A waveguide of width 4 with two bulges

x | 0 | 4 | 6 | 9 | 13 | 16 | 22 | 24 | 26 | 28
ceiling | 4 | 4 | 4 | 7 | 6 | 5 | 6 | 6 | 2 | 1
floor | 0 | −1 | −2 | −1 | 0 | 1 | 2 | 0 | −1 | −3

Two hard walls run straight between these heights, and level beyond them. Bound the eigenvalues λₙ of −∇² below the continuum.

Bounds are rounded outwards (lower ones down, upper ones up), and all levels with the potential V are rounded down. Gaps and percentages come from the printed numbers.

The continuum's edge is π²/16 = 0.6168503. A cross-section of width w costs at least V = π²/w², so the lowest level of −f″ + Vf is a lower bound. Trial states f(x) times the local transverse ground state instead see W = V + (π²(a² + ab + b²)/3 + (a − b)²/4)/w², where a and b are the floor's and ceiling's slopes. So every level of −f″ + Wf is an upper bound (Born–Huang).

x | w | a, b | Ww²
0 to 4 | 4 to 5 | −1/4, 0 | 49π²/48 + 1/64 = 10.09
4 to 6 | 5 to 6 | −1/2, 0 | 13π²/12 + 1/16 = 10.75
6 to 9 | 6 to 8 | 1/3, 1 | 40π²/27 + 1/9 = 14.73
9 to 13 | 8 to 6 | 1/4, −1/4 | 49π²/48 + 1/16 = 10.14
13 to 16 | 6 to 4 | 1/3, −1/3 | 28π²/27 + 1/9 = 10.35
16 to 22 | 4 | 1/6, 1/6 | 37π²/36 = 10.14
22 to 24 | 4 to 6 | −1, 0 | 4π²/3 + 1/4 = 13.41
24 to 26 | 6 to 3 | −1/2, −2 | 11π²/4 + 9/16 = 27.70
26 to 28 | 3 to 4 | −1, −1/2 | 19π²/12 + 1/16 = 15.69

At the energy edge − κ², the solution that decays on the left starts with f′/f = κ. By Sturm, a level lies lower exactly if f has a node or ends with f′/f < −κ. In unit steps, integrate with each step's least V at κ = 0.62, and with its largest W at κ = 0.54. The integration carries unrounded values.

to x | w there | least V | f′/f | largest W | f′/f
1 | 17/4 | 0.546 | 0.579 | 0.631 | 0.548
2 | 9/2 | 0.487 | 0.531 | 0.559 | 0.507
3 | 19/4 | 0.437 | 0.483 | 0.498 | 0.453
4 | 5 | 0.395 | 0.437 | 0.447 | 0.397
5 | 11/2 | 0.326 | 0.371 | 0.430 | 0.360
6 | 6 | 0.274 | 0.302 | 0.356 | 0.288
7 | 20/3 | 0.222 | 0.224 | 0.409 | 0.289
8 | 22/3 | 0.184 | 0.142 | 0.331 | 0.229
9 | 8 | 0.154 | 0.053 | 0.274 | 0.143
10 | 15/2 | 0.154 | −0.025 | 0.180 | −0.008
11 | 7 | 0.175 | −0.086 | 0.207 | −0.132
12 | 13/2 | 0.201 | −0.128 | 0.240 | −0.255
13 | 6 | 0.234 | −0.146 | 0.282 | −0.403
14 | 16/3 | 0.274 | −0.122 | 0.364 | −0.607
15 | 14/3 | 0.347 | −0.014 | 0.475 | −1.102
16 | 4 | 0.453 | 0.195 | 0.647 | −345.4
17 | 4 | 0.617 | 0.457 | 0.634 | node
18 | 4 | 0.617 | 0.568 | 0.634 | –
19 | 4 | 0.617 | 0.605 | 0.634 | –
20 | 4 | 0.617 | 0.615 | 0.634 | –
21 | 4 | 0.617 | 0.619 | 0.634 | –
22 | 4 | 0.617 | 0.620 | 0.634 | –
23 | 5 | 0.395 | 0.487 | 0.838 | –
24 | 6 | 0.274 | 0.357 | 0.536 | –
25 | 9/2 | 0.274 | 0.294 | 1.368 | –
26 | 3 | 0.487 | 0.416 | 3.078 | –
27 | 7/2 | 0.806 | 0.666 | 1.743 | –
28 | 4 | 0.617 | 0.633 | 1.281 | –

The first ends above −0.62 with no node, so no level is below 0.2324. The second has a node, so λ₁ ≤ 0.3253. These and finer steps give these levels, where with V only the first is a bound:

step | levels with V | with W
1 | 0.2443, 0.4113, 0.4973, 0.5579 | 0.3214, 0.5046
1/4 | 0.2564, 0.4304, 0.5478, 0.5788 | 0.3029, 0.4799, 0.6046
1/32 | 0.2602, 0.4363, 0.5622, 0.5867 | 0.2981, 0.4730, 0.5993

Cutting off a lead 1.5 widths down with a Robin wall of coefficient κ leaves a tail that costs at least its threshold minus κ². So λₙ is at least the smaller of that and the cut region's n-th level, which finite elements bound by Lehmann–Goerisch. The same functions, with tails that decay at the rate κ, give upper bounds. Binding is the edge minus the upper bound.

n | κ | lower | upper | binding/edge | gap/binding
1 | 0.5747 | 0.286417 | 0.286418 | 53.6% | 0.00030%
2 | 0.41 | 0.448635 | 0.448637 | 27.3% | 0.0012%
3 | 0.1622 | 0.590517 | 0.590519 | 4.27% | 0.0076%

Neumann cuts at x = 0 and 28 leave level 4 at or above 0.6769, so exactly three levels lie below the edge. Of the binding energies of the first three, in steps of 1/32, V gives 108%, 107% and 208%, and W gives 96%, 86% and 67%. The stepped V also has one spurious level.